Which orbitals give the best lower bound from a few operators: one C–O σ bond and one lone pair of the anion C[C-]1NO1

The anion C₂H₄NO⁻ (SMILES C[C-]1NO1, with its heavy atoms numbered from the left). Bond lengths in Å: C2–O 1.47. We keep 4 electrons in 3 atom-centred combinations of RHF/6-31G orbitals, and freeze the other 28. They are 1 = sp(C2→O), 2 = sp(O→C2), 3 = sp(C2).

Let a_p and b_p remove an up and a down electron from orbital p, and E_pq = a_p†a_q + b_p†b_q. Then H = Σ h_pq E_pq + ½ Σ (pq|rs) (E_pq E_rs − δ_qr E_ps) is defined by these rounded integrals, with h_pq = h_qp and (pq|rs) = (qp|rs) = (rs|pq). Any others are set to zero. That can drop small repulsion integrals, apart from their mean field, which we add to h. With that and the rounding, this H is only a model of the active space. Energies are in millihartree.
h11 = −1492, h22 = −1689, h33 = −1519, h12 = −324, h13 = −132, h23 = −40
(11|11) = 705, (11|22) = 457, (11|33) = 544, (22|22) = 925, (22|33) = 313, (33|33) = 642
(12|12) = 12, (13|13) = 62, (23|23) = 3
(11|12) = 10, (11|13) = 40, (11|23) = 5, (22|12) = −8, (22|13) = 46, (22|23) = −30, (33|12) = −8, (33|23) = 13
(12|13) = 10, (13|23) = −6

E₀ is the lowest energy of this finite-basis H for 4 electrons with total spin 0. ⟨H⟩ is linear in the moments γ_pq = ⟨E_pq⟩ and Γ(pq|rs) = ⟨E_pq E_rs⟩ − δ_qr γ_ps, the spin-free one- and two-electron reduced density matrices (RDMs). As H is real, we can take the state to be real, with γ_pq = γ_qp and Γ(pq|rs) = Γ(rs|pq) = Γ(qp|sr). Minimizing ⟨H⟩ over all values of the moments that meet a chosen set of necessary conditions is a semidefinite program, and gives a lower bound (the variational 2-RDM method, or bootstrap).

Our operators are the excitations E_pq, the triplet excitations M_pq = √6 b_p†a_q, the singlet pairs S_pq = b_q a_p + b_p a_q, the triplet pairs T_pq = √6 a_q a_p, the hole pairs S† and T†, and c_p = √2 a_p and c†. The square roots only clear fractions. Averaging a state over all directions of its spin leaves γ and Γ unchanged, so we always do so, for trial states too. Then γ and Γ determine the averages of our operators' products. Normal ordering gives
⟨E_pq†E_rs⟩ = δ_pr γ_qs + Γ(qp|rs)
⟨M_pq†M_rs⟩ = 3δ_pr γ_qs − Γ(qp|rs) − 2Γ(qs|rp)
⟨S_pq†S_rs⟩ = Γ(pr|qs) + Γ(ps|qr)
For holes, add 2δ_pq w_rs + 2δ_rs w_pq − δ_ps w_rq − δ_rq w_ps to each Γ(pq|rs), where w = δ − γ.

The N-representability conditions that we impose are:
- Sum rules, two for the number of electrons and one for the total spin: R = Σ γ_pp − 4, R_pq = Σ_r Γ(pq|rr) − 3γ_pq and V_pq = Σ_r Γ(pr|rq) are zero.
- Box bounds: 0 ≤ γ_pp ≤ 2, 0 ≤ Γ(pp|qq) ≤ 4, and any other γ is within ±1 and Γ within ±2.
- ⟨A†A⟩ ≥ 0 for each single operator A above.
- The square O†O has ⟨O†O⟩ ≥ 0 for every real combination O of the operators in a chosen basis, so that their moment matrix ⟨A†B⟩ is positive semidefinite. It has a block for each type of operator, and the constant 1 counts as type E. Complete blocks give the P (S, T), Q (S†, T†) and G (E, M) conditions. With only two holes, Q alone would already be exact.

This H is small enough to diagonalize, so we do that first. To make a trial state, we take the main kets of the exact lowest state, and optimize and round their amplitudes. This trial state, which we don't normalize, gives an upper bound. In its kets, pq creates the singlet pair a_p†b_q† + a_q†b_p†, and pp creates a_p†b_p†.
ψ = 200|22 33⟩ + 141|12 33⟩ + 61|11 33⟩ − 13|11 22⟩ − 4|11 23⟩
Its energy is U ≈ −4085.349, and its correlation energy, counted from the determinant of its most occupied natural orbitals, is 16.9. The orbitals hold 0.57, 1.44 and 2.00 electrons, each rounded separately. By the gap we mean U minus the lower bound, and by a gain or loss a rise or fall of the lower bound. We also solve with complete blocks beforehand, and use that bound and E₀ to judge our progress and decide when to stop.

We start with an empty basis. The bound is then −4955.

A complete block is the same condition in any orbitals, but a few operators are not, and nor are the box bounds. We add up to 10 operators in these orbitals, and then start again in localized orbitals that span the same space. To set that budget, we made a first run in each set of orbitals, not shown here. Each could go past 10 operators while its gap was still large, but had to stop once it had 22 or more. They added 13 and 10 respectively. We took the smallest number, but at least 10. At each step we look for single operators or small groups that would rule out the current minimizer, and shortlist them, mainly by cheap estimates that use ψ. We try each candidate by solving again, and keep the one that raises the bound most per operator. Those that we show or work through are picked afterwards: the winner, and a sample that favours large gains and violations. Choices are made before rounding, and ties or very near ties are broken arbitrarily. Gains, losses and computed bounds follow from the rounded gaps, so a very small gain or loss shows as zero. Moments, matrix entries, weights and other diagnostics are each rounded from unrounded values, so they can disagree in the last digits, or show as zero when small. Numbers are computed in floating point unless they are called proved. Proved bounds are rounded outwards, and the windows between them come from the printed numbers, as do percentages. By the minimizer we mean the optimal moments, taken near their analytic centre if they aren't unique.

In tables, O combines the new operators, and perhaps some already in the basis, so that its square has a negative average at the minimizer.

Steps 1 and 2, showing only what we keep:
step | gap | add | O | ⟨O†O⟩ | in ψ | gain
1 | 870 | E13, E21, E31, E33 | E21 + E31 + 0.8 E13 − 0.6 E33 | −14 | 1.2 | 352
2 | 518 | E22, E23 | E23 − 0.9 E31 − 0.6 E22 | −7.4 | 1.4 | 372

The dual solution is a certificate: it writes ⟨H⟩ as the bound plus nonnegative terms, such as weighted squares. A term's slack is its value in ψ, so the slacks add up to the gap and show where the bound, or ψ, falls short. In a tight certificate, an operator's square can therefore have a large weight only if the operator nearly annihilates ψ. A certificate's split into squares isn't unique, so squares that we quote in different places can come from different splits.

Step 3. The gap is 145.5. We try 22 candidates, and show 9.
Terms with most slack, taking at most one from each block: 187(2 − Γ(12|33)) has 45; the square of S22† with weight 173 has 31.
(a) The minimizer has Γ(12|12) = −2 (0.29 in ψ; coefficient 12 in ⟨H⟩, counting every term with this moment), γ11 = 0.65, γ22 = 1.38, Γ(11|11) = 0 and Γ(22|22) = 0.77. For O = S22† + 0.8 S11†,
⟨O†O⟩ = [4 − 4γ22 + 2Γ(22|22)] + 0.64[4 − 4γ11 + 2Γ(11|11)] + 3.2Γ(12|12) = 0.02 + 0.90 − 6.40 = −5.48, against 2.3 in ψ.
Adding S11† and S22† would constrain Γ(12|12), whose box-bound term has slack 27. They gain 23.9.
(b) The minimizer has γ33 = 1.97, Γ(12|21) = 0.58, Γ(12|33) = 2 and Γ(33|33) = 1.93. For O = E21 + 0.9 E12 − 0.7 E33,
⟨O†O⟩ = [γ11 + Γ(12|21)] + 0.81[γ22 + Γ(12|21)] + 0.49[γ33 + Γ(33|33)] + 1.8Γ(12|12) − 2.66Γ(12|33) = 1.23 + 1.59 + 1.91 − 3.60 − 5.32 = −4.19, against 0.38 in ψ.
Adding E12 would constrain Γ(12|33) and Γ(12|12), whose box-bound terms have slack 45 + 27 = 72. It gains 64.2.
(c) The minimizer has Γ(23|23) = −2 (−0.02 in ψ; coefficient 3 in ⟨H⟩), Γ(22|33) = 2.70 and Γ(23|32) = −1.35. For O = M32 − 0.9 M23,
⟨O†O⟩ = [3γ22 − 2Γ(22|33) − Γ(23|32)] + 0.81[3γ33 − 2Γ(22|33) − Γ(23|32)] + 5.4Γ(23|23) = 0.09 + 1.51 − 10.80 = −9.20, against 1.3 in ψ.
Adding M23 and M32 would constrain Γ(23|23), whose box-bound term has slack 6. They gain 5.5.
Gains from other candidates: E11 → 20.7; M12 and M21 → 23.6; M21 and M22 → 39.2; S11 and S22 → 23.3; S13† and S33† → 10.6; S22† and S33† → 6.0.
We keep E12, which moves an electron from sp(O→C2) to sp(C2→O).

If a square averages to −v at the minimizer, forcing it up to zero should raise the bound by about kv²/2, where k is its stiffness. A new operator often gains more than that, since it allows other squares too. One extra solve gives the stiffness of every square: 1/k = gᵀ(∇²Φ)⁻¹g, where g is the gradient of that average with respect to the independent moments, and Φ = −μ Σ log det is the interior-point solver's barrier, summed over the blocks and scalar inequalities, at the central path's point with μ = gap/200. These estimates can be a poor guide, so we leave them out at steps where box bounds account for much of the gap, and out of a step's table, or its set of worked examples, if that has an estimate far above the gap.

Step 4. The gap is 81.3. We try 22 candidates, and show 12.
(a) The minimizer has Γ(11|22) = 0.93 (0.48 in ψ), γ22 = 1.31 (1.44 in ψ), Γ(12|21) = 0.57, Γ(12|22) = 0.69 and Γ(22|22) = 0.62. For O = M12 + 0.9 M22,
⟨O†O⟩ = [3γ22 − 2Γ(11|22) − Γ(12|21)] + 0.81[3γ22 − 3Γ(22|22)] − 5.4Γ(12|22) = 1.50 + 1.68 − 3.73 = −0.55, against 0.38 in ψ.
Adding M12 and M22 would give the enlarged matrix the lowest eigenvalue −0.31, whose eigenvector's square has stiffness 310, which suggests a gain of 15. They gain 17.4.
(b) The minimizer has γ23 = 0.47 (0.00 in ψ; coefficient −80 in ⟨H⟩) and Γ(13|23) = 0.33 (0.04 in ψ; coefficient −12 in ⟨H⟩). For A = E31, B = E23, C = E33 and D = 1,
⟨A†A⟩ = γ11 + Γ(13|31) = 0.24
⟨A†B⟩ = Γ(13|23) = 0.33, ⟨B†B⟩ = γ33 + Γ(23|32) = 0.69
⟨A†C⟩ = γ13 + Γ(13|33) = 0.09, ⟨B†C⟩ = Γ(23|33) = 0.15, ⟨C†C⟩ = γ33 + Γ(33|33) = 3.64
⟨A†D⟩ = γ13 = −0.13, ⟨B†D⟩ = γ23 = 0.47, ⟨C†D⟩ = γ33 = 1.88, ⟨D†D⟩ = 1
So O = A − 0.9B − 0.6C + 1.4D has ⟨O†O⟩ = −1.2, against 0.44 in ψ.
Adding the constant would give eigenvalue −0.35 and stiffness 140, so we expect 8.6. It gains 47.1.
Gains from other candidates: E11 → 47.1; E11 and E32 → 54.1; E32 → 23.2; M13 and M23 → 12.8; M13 and M31 → 8.8; M23 and M32 → 5.1; S11 and S22 → 17.9; S12, S22 and S33 → 7.1; S11† and S33† → 13.9; S22† and S33† → 6.0.
We keep the constant.

Step 5. The gap is 34.2. We try 22 candidates, and show 10.
The off-diagonal moments that lower the minimizer's energy most, relative to ψ, are Γ(13|13) = −0.20 (−0.06 in ψ; coefficient 62 in ⟨H⟩), Γ(23|23) = −2 (−0.02 in ψ; coefficient 3 in ⟨H⟩) and Γ(12|12) = 0.02 (0.29 in ψ; coefficient 12 in ⟨H⟩).
add | O | ⟨O†O⟩ | in ψ | gain
E32 | E32 + 0.9 E23 | −3.1 | 0.43 | 7.0
M23, M31 | M31 + 0.2 M23 | −0.067 | 0.028 | 2.5
M23, M32 | M32 − 0.9 M23 | −9.3 | 1.3 | 5.7
M32, M33 | M32 − 0.9 M33 | −0.031 | 0.0063 | 0.1
S11, S12 | S11 − 0.3 S12 | −0.12 | 0.027 | 8.3
S11, S33 | S11 + 0.1 S33 | −0.031 | 0.20 | 0.3
S11†, S33† | S33† + 0.2 S11† | −0.10 | 0.035 | 4.5
S12†, S22† | S22† + 0.3 S12† | −0.12 | 0.017 | 16.9
S12†, S33† | S33† − 0.2 S12† | −0.049 | 0.011 | 2.8
S22†, S33† | S22† + S33† | −8.0 | 0.11 | 5.9
We keep S12† and S22†. The operator S12† + 1.6 S22† puts an electron into the bonding combination of sp(C2→O) and sp(O→C2), φ1 + 1.6φ2 (where φ_p is orbital p), which already holds 1.98 electrons. So its square averages to only 0.090 in ψ, against 1.0 for S12† alone. The new certificate has S12† in the square of S22† + 0.4 S12†, with weight 225, and its cross terms with S12† supply −359 of the coefficient −648 of γ12 in ⟨H⟩.

With 10 operators added, the bound is −4102.64 and the gap is 17.29.

For a proof in whole numbers, we take the conditions that we chose, and leave out operators or split blocks wherever that loses little. We then search for whole numbers near their sum-of-squares certificate for 2⟨H⟩, by lattice reduction and simulated annealing. Each Gram matrix Z below is given by its lower triangle. It is positive semidefinite, since in Gaussian elimination every pivot is positive, and so Σ Z_AB ⟨A†B⟩ ≥ 0.

1: 679
E31: 179 418
E21: 430 12 410
E22: −453 −29 −391 389
E23: 34 −12 81 −81 125
E33: −202 −75 −122 122 5 69
E13: 34 62 37 −40 74 −5 56
E12: −11 −17 12 −3 0 0 −3 5
Pivots: 679, 371, 110, 7.4, 68, 0.06, 0.09, 0.002

S22†: 433
S12†: 179 74
Pivots: 433, 0.002

Single squares, with |O|² = O†O: 270|S33†|² + 280|S23†|²
Sum rules: −999 R + 913 R11 + 212 R12 + 322 R13 − 73 R22 + 20 R23 + 175 R33 − 208 V11 − 172 V12 − 162 V13 − 257 V22 + 22 V23 − 142 V33
Subtract the averages of all these from 2⟨H⟩. For example, these coefficients of 2⟨H⟩ split as follows:
γ12: −1296 = 56 (E) − 716 (S†) − 636 (sum rules)
γ13: −528 = 438 (E) − 966 (sum rules)
Γ(11|12): 40 = 40 (sum rules)
Γ(12|21): 24 = 415 (E) + 74 (S†) − 465 (sum rules)
Γ(12|22): −32 = −788 (E) + 716 (S†) + 40 (sum rules)
Γ(12|33): −32 = −244 (E) + 212 (sum rules)
Γ(13|13): 124 = 124 (E)
Γ(13|31): 124 = 474 (E) − 350 (sum rules)
Γ(13|32): −24 = 148 (E) − 172 (sum rules)
Γ(23|32): 6 = 125 (E) + 280 (single squares) − 399 (sum rules)
The remainder is −8195 + 6Γ(23|23), which by the box bounds is at least −8207.
So E₀ ≥ −8207/2. The computed bound was −4102.64, so this shorter proof gives up 0.86.

With the trial state, we have proved −4103.50 ≤ E₀ ≤ −4085.34, a window of 18.16, or 1.1 times ψ's correlation energy. Our earlier diagonalization gave E₀ ≈ −4085.38, so the lower bound is off by 18.12 and the upper by 0.04.

Now take localized orbitals. In terms of the first set of orbitals χ, they are:
1 = σ(C2–O) ≈ 0.52χ1 + 0.86χ2
2 = sp(C2) ≈ χ3
3 = σ*(C2–O) ≈ 0.86χ1 − 0.52χ2
The integrals are rounded afresh, so E₀ may change a little:
h11 = −1924, h22 = −1519, h33 = −1257, h12 = −103, h13 = −63, h23 = −91
(11|11) = 730, (11|22) = 368, (11|33) = 595, (22|22) = 642, (22|33) = 489, (33|33) = 625
(12|12) = 14, (13|13) = 151, (23|23) = 52
(11|12) = 11, (11|13) = −112, (11|23) = 56, (22|12) = 11, (22|13) = 99, (22|23) = −7, (33|12) = 13, (33|13) = 15, (33|23) = 31
(12|13) = 15, (12|23) = 23, (13|23) = −7

As before, we first diagonalize H, solve with complete blocks, and make a trial state:
ψ = 200|11 22⟩ − 19|22 33⟩ − 9|11 33⟩ − 3|12 33⟩ + 3|13 22⟩
Its energy is U ≈ −4086.693, and its correlation energy, counted from its first ket, is 16.7. The orbitals hold 1.98, 2.00 and 0.02 electrons.

With the same starting basis, the bound is −6050.

Steps 1 to 4, showing only what we keep:
step | gap | add | O | ⟨O†O⟩ | in ψ | gain
1 | 1963 | M11, M13 | M11 + M13 | −12 | <0.1 | 508
2 | 1455 | M22 | M13 − M22 | −12 | 0.1 | 428
3 | 1027 | M23 | M11 − M23 | −12 | <0.1 | 320
4 | 707 | M31 | M13 − 0.6 M31 | −5.0 | 1.5 | 314

Step 5. The gap is 393. We try 22 candidates, and show 7.
(a) The minimizer has Γ(12|32) = −2 (0.00 in ψ; coefficient 46 in ⟨H⟩), γ22 = 1.99, γ33 = 0.03, Γ(11|22) = 3.95, Γ(12|21) = −1.96, Γ(22|33) = 0.04 and Γ(23|32) = −0.02. For O = M12 − M23,
⟨O†O⟩ = [3γ22 − 2Γ(11|22) − Γ(12|21)] + [3γ33 − 2Γ(22|33) − Γ(23|32)] + 6Γ(12|32) = 0.03 + 0.03 − 12.00 = −11.94, against 0.1 in ψ.
Adding M12 would constrain γ12, Γ(12|32), Γ(12|13) and γ23, whose box-bound terms have slack 108 + 92 + 60 + 2 = 262. It gains 254.
(b) The minimizer has Γ(23|23) = −2 (−0.09 in ψ; coefficient 52 in ⟨H⟩), Γ(11|33) = 0.02, Γ(13|31) = −0.01, Γ(13|33) = 0.00, Γ(22|22) = 1.98 and Γ(33|33) = 0.03. For O = S13 + S22 + S33,
⟨O†O⟩ = [Γ(11|33) + Γ(13|31)] + 2Γ(22|22) + 2Γ(33|33) + 4Γ(12|32) + 4Γ(13|33) + 4Γ(23|23) = 0.01 + 3.96 + 0.06 − 8.00 + 0.00 − 8.00 = −11.97, against 3.7 in ψ.
Adding S13, S22 and S33 would constrain Γ(23|23) and Γ(12|32), whose box-bound terms have slack 99 + 92 = 191. They gain 177.
Gains from other candidates: M12, M21 and M32 → 390; M21 → 169; S13† and S23† → 106; S22† and S33† → 101; c1† and c2† → 106.
We keep M12, which moves an electron from sp(C2) to σ(C2–O) and flips its spin. Since M12 puts an electron into the nearly full σ(C2–O), it nearly annihilates ψ, and its square averages to only 0.055 there. The new certificate has M12 in the square of M12 + 0.38 M11 + 0.38 M22 − 0.16 M23 + …, with weight 48, and its cross terms with M12 supply all of the coefficient 46 of Γ(12|32) in ⟨H⟩.

Step 6. The gap is 138.7. We try 22 candidates, and show 8.
Terms with most slack: 52(2 + Γ(23|23)) has 99; 14(2 + Γ(12|12)) has 28.
add | O | ⟨O†O⟩ | in ψ | gain
1, E23 | E23 − 0.6 | −0.82 | 0.36 | 1.6
E22, E23 | E23 − 0.4 E22 | −1.0 | 0.64 | 1.7
E22, E23, E32 | E23 + 0.6 E32 − 0.4 E22 | −3.1 | 1.2 | 91.8
E23, E32 | E23 + 0.6 E32 | −1.7 | 0.61 | 89.8
M32 | M23 − 0.6 M32 | −5.0 | 1.8 | 101.2
S22, S23 | S23 − 0.4 S22 | −1.0 | 0.66 | 1.6
S22, S33 | S33 + 0.6 S22 | −3.3 | 1.3 | 84.1
S11†, S22†, S33† | S22† + 0.8 S11† + 0.5 S33† | −10 | 0.6 | 130.7
We keep M32, which moves an electron from sp(C2) to σ*(C2–O) and flips its spin. To see why M23 and M32 go together, note that M23|11 33⟩ = −M32|11 22⟩. These kets have amplitudes −9 and 200 in ψ, so they cancel in M23 − 0.045 M32. Its square averages to 0.0013 in ψ, against 0.013 for M23 alone. The new certificate has M32 in the square of M23 − 0.67 M11 − 0.3 M13 − 0.11 M32 + …, with weight 79, and its cross terms with M32 supply all of the coefficient 52 of Γ(23|23) in ⟨H⟩.

Step 7. The gap is 37.5. We try 18 candidates, and show 6.
Terms with most slack: 14(2 + Γ(12|12)) has 28; the square of M12 + 0.69 M13 + 0.35 M11 − 0.28 M23 + … with weight 55 has 6.
(a) The minimizer has Γ(12|12) = −2 (0.01 in ψ; coefficient 14 in ⟨H⟩), Γ(11|11) = 1.93, Γ(12|13) = −0.14, Γ(22|22) = 1.94, Γ(22|23) = 0.05, Γ(22|33) = 0.08 and Γ(23|32) = −0.04. For O = S11 + S22 + 0.8 S23,
⟨O†O⟩ = 2Γ(11|11) + 2Γ(22|22) + 0.64[Γ(22|33) + Γ(23|32)] + 4Γ(12|12) + 3.2Γ(12|13) + 3.2Γ(22|23) = 3.86 + 3.88 + 0.03 − 8.00 − 0.45 + 0.16 = −0.52, against 8.0 in ψ.
Adding S11, S22 and S23 would constrain Γ(12|12), whose box-bound term has slack 28.1. They gain 1.9.
(b) The minimizer has γ11 = 1.96 and γ22 = 1.97. For O = S11† + S22†,
⟨O†O⟩ = [4 − 4γ11 + 2Γ(11|11)] + [4 − 4γ22 + 2Γ(22|22)] + 4Γ(12|12) = 0.02 + 0.00 − 8.00 = −7.98, against 0.08 in ψ.
Adding S11† and S22† would constrain Γ(12|12), whose box-bound term has slack 28.1. They gain 28.0.
(c) The minimizer has Γ(11|22) = 3.89 and Γ(12|21) = −1.90. For O = M12 − M21,
⟨O†O⟩ = [3γ22 − 2Γ(11|22) − Γ(12|21)] + [3γ11 − 2Γ(11|22) − Γ(12|21)] + 6Γ(12|12) = 0.03 + 0.00 − 12.00 = −11.97, against 0.1 in ψ.
Adding M21 would constrain Γ(12|12), whose box-bound term has slack 28.1. It gains 34.5.
Gains from other candidates: E12 and E21 → 27.1; S11 and S22 → 0.9; S11, S22 and S33 → 15.3.
We keep M21, which moves an electron from σ(C2–O) to sp(C2) and flips its spin. Since M21 puts an electron into the nearly full sp(C2), it nearly annihilates ψ, and its square averages to only 0.012 there. The new certificate has M21 in the square of M23 − 0.99 M21 − 0.71 M11 + 0.04 M12 + …, with weight 63, and its cross terms with M21 supply all of the coefficient 14 of Γ(12|12) in ⟨H⟩.

Step 8. The gap is 3.00. We try 10 candidates, and show 4.
Terms with most slack: the square of M21 − 0.96 M23 + 0.87 M11 + 0.74 M22 + … with weight 59 has 1.7; the square of S22† with weight 52 has 0.42.
(a) The minimizer has Γ(22|22) = 1.965 (1.995 in ψ). For A = S13† and B = S22†,
⟨A†A⟩ = 2 − γ11 − γ33 + Γ(11|33) + Γ(13|31) = 0
⟨A†B⟩ = 2Γ(12|32) = 0.0055, ⟨B†B⟩ = 4 − 4γ22 + 2Γ(22|22) = 0
So O = A − B has ⟨O†O⟩ = −0.011, against 0.0036 in ψ.
Adding S13† and S22† would give eigenvalue −0.0055 and stiffness 8600, so we expect 0.13. They gain 0.11.
(b) The minimizer has Γ(22|22) = 1.965 (1.995 in ψ) and Γ(23|23) = −0.17 (−0.09 in ψ; coefficient 52 in ⟨H⟩). For A = S22† and B = S33†,
⟨A†A⟩ = 4 − 4γ22 + 2Γ(22|22) = 0
⟨A†B⟩ = 2Γ(23|23) = −0.34, ⟨B†B⟩ = 4 − 4γ33 + 2Γ(33|33) = 3.92
So O = A + 0.1B has ⟨O†O⟩ = −0.029, against 0.012 in ψ.
Adding S22† and S33† would give eigenvalue −0.030 and stiffness 4400, so we expect 2.0. They gain 2.72.
(c) The minimizer has Γ(11|11) = 1.964 (1.980 in ψ), γ11 = 1.980, γ33 = 0.04, Γ(13|13) = −0.19 and Γ(33|33) = 0.04. For O = S11† + 0.1 S33†,
⟨O†O⟩ = [4 − 4γ11 + 2Γ(11|11)] + 0.01[4 − 4γ33 + 2Γ(33|33)] + 0.4Γ(13|13) = 0.008 + 0.039 − 0.076 = −0.029, against 0.0001 in ψ.
Adding S11† and S33† would give eigenvalue −0.031 and stiffness 4100, so we expect 2.0. They gain 2.80.
Gains from other candidates: S11† and S13† → 0.39.
We keep S11† and S33†. Note that S11†|22 33⟩ = S33†|11 22⟩. These kets have amplitudes −19 and 200 in ψ, so they cancel in S11† + 0.095 S33†. Its square averages to 0 in ψ, against 0.036 for S11† alone. The new certificate has S33† in the square of S11† + 0.09 S33†, with weight 300, and its cross terms with S33† supply 114 of the coefficient 151 of Γ(13|13) in ⟨H⟩.

With 10 operators added, the bound is −4086.889 and the gap is 0.196.

For a proof in whole numbers, we take the conditions that we chose, and leave out operators or split blocks wherever that loses little. We then search for whole numbers near their sum-of-squares certificate for 1000⟨H⟩, by lattice reduction and simulated annealing, having found nothing good enough for 20⟨H⟩, 40⟨H⟩, 100⟨H⟩ or 400⟨H⟩. Each Gram matrix Z below is given by its lower triangle. It is positive semidefinite, since in Gaussian elimination every pivot is positive, and so Σ Z_AB ⟨A†B⟩ ≥ 0.

M11: 297264
M23: −7378 183472
M22: 170155 12908 154845
M13: 42671 2360 −18165 72022
M21: 23211 −21827 5905 −5342 9507
M12: −22654 −8627 −5348 −7803 −2333 3614
M31: −338 1772 3987 −6256 574 342 609
M32: 1274 −8667 −241 561 960 338 −136 418
Pivots: 297264, 183289, 55846, 32863, 14, 0.16, 0.01, 0.0002

S11†: 300017
S33†: 28366 2682
Pivots: 300017, 0.05

Sum rules: −719019 R + 309017 R11 + 34896 R12 + 83688 R13 + 425535 R22 + 70876 R23 + 431245 R33 + 347741 V11 − 9554 V12 − 53690 V13 + 360000 V22 − 8874 V23 − 124110 V33
Subtract the averages of all these from 1000⟨H⟩. For example, these coefficients of 1000⟨H⟩ split as follows:
γ13: −126000 = 125064 (M) − 251064 (sum rules)
Γ(11|13): −224000 = −253998 (M) + 29998 (sum rules)
Γ(12|21): 14000 = −693741 (M) + 707741 (sum rules)
Γ(13|13): 151000 = 37536 (M) + 113464 (S†)
Γ(13|22): 198000 = 114312 (M) + 83688 (sum rules)
Γ(23|23): 52000 = 52002 (M) − 2 (remainder)
The remainder is −4086872 − 2γ11 − 2γ12 − 7γ22 − 2γ23 + 2Γ(12|12) − 2Γ(12|32) − 2Γ(13|23) + 2Γ(13|32) + 2Γ(13|33) − 2Γ(23|23) − 2Γ(23|33) + Γ(33|33), which by the box bounds is at least −4086922.
So E₀ ≥ −4086922/1000. The computed bound was −4086.889, so this shorter proof gives up 0.033.

With the trial state, we have proved −4086.922 ≤ E₀ ≤ −4086.693, a window of 0.229, or 1.4% of ψ's correlation energy. Our earlier diagonalization gave E₀ ≈ −4086.722, so the lower bound is off by 0.200 and the upper by 0.029.

Each set of orbitals has its own trial state, and complete blocks would leave them gaps of 0.027 and 0.029. So to compare them, we give how far each gap is above that:
operators added, at most | atom-centred orbitals | localized orbitals
0 | 870 | 1963
2 | 870 | 1455
4 | 518 | 707
6 | 145.5 | 138.7
8 | 34.2 | 2.97
10 | 17.26 | 0.167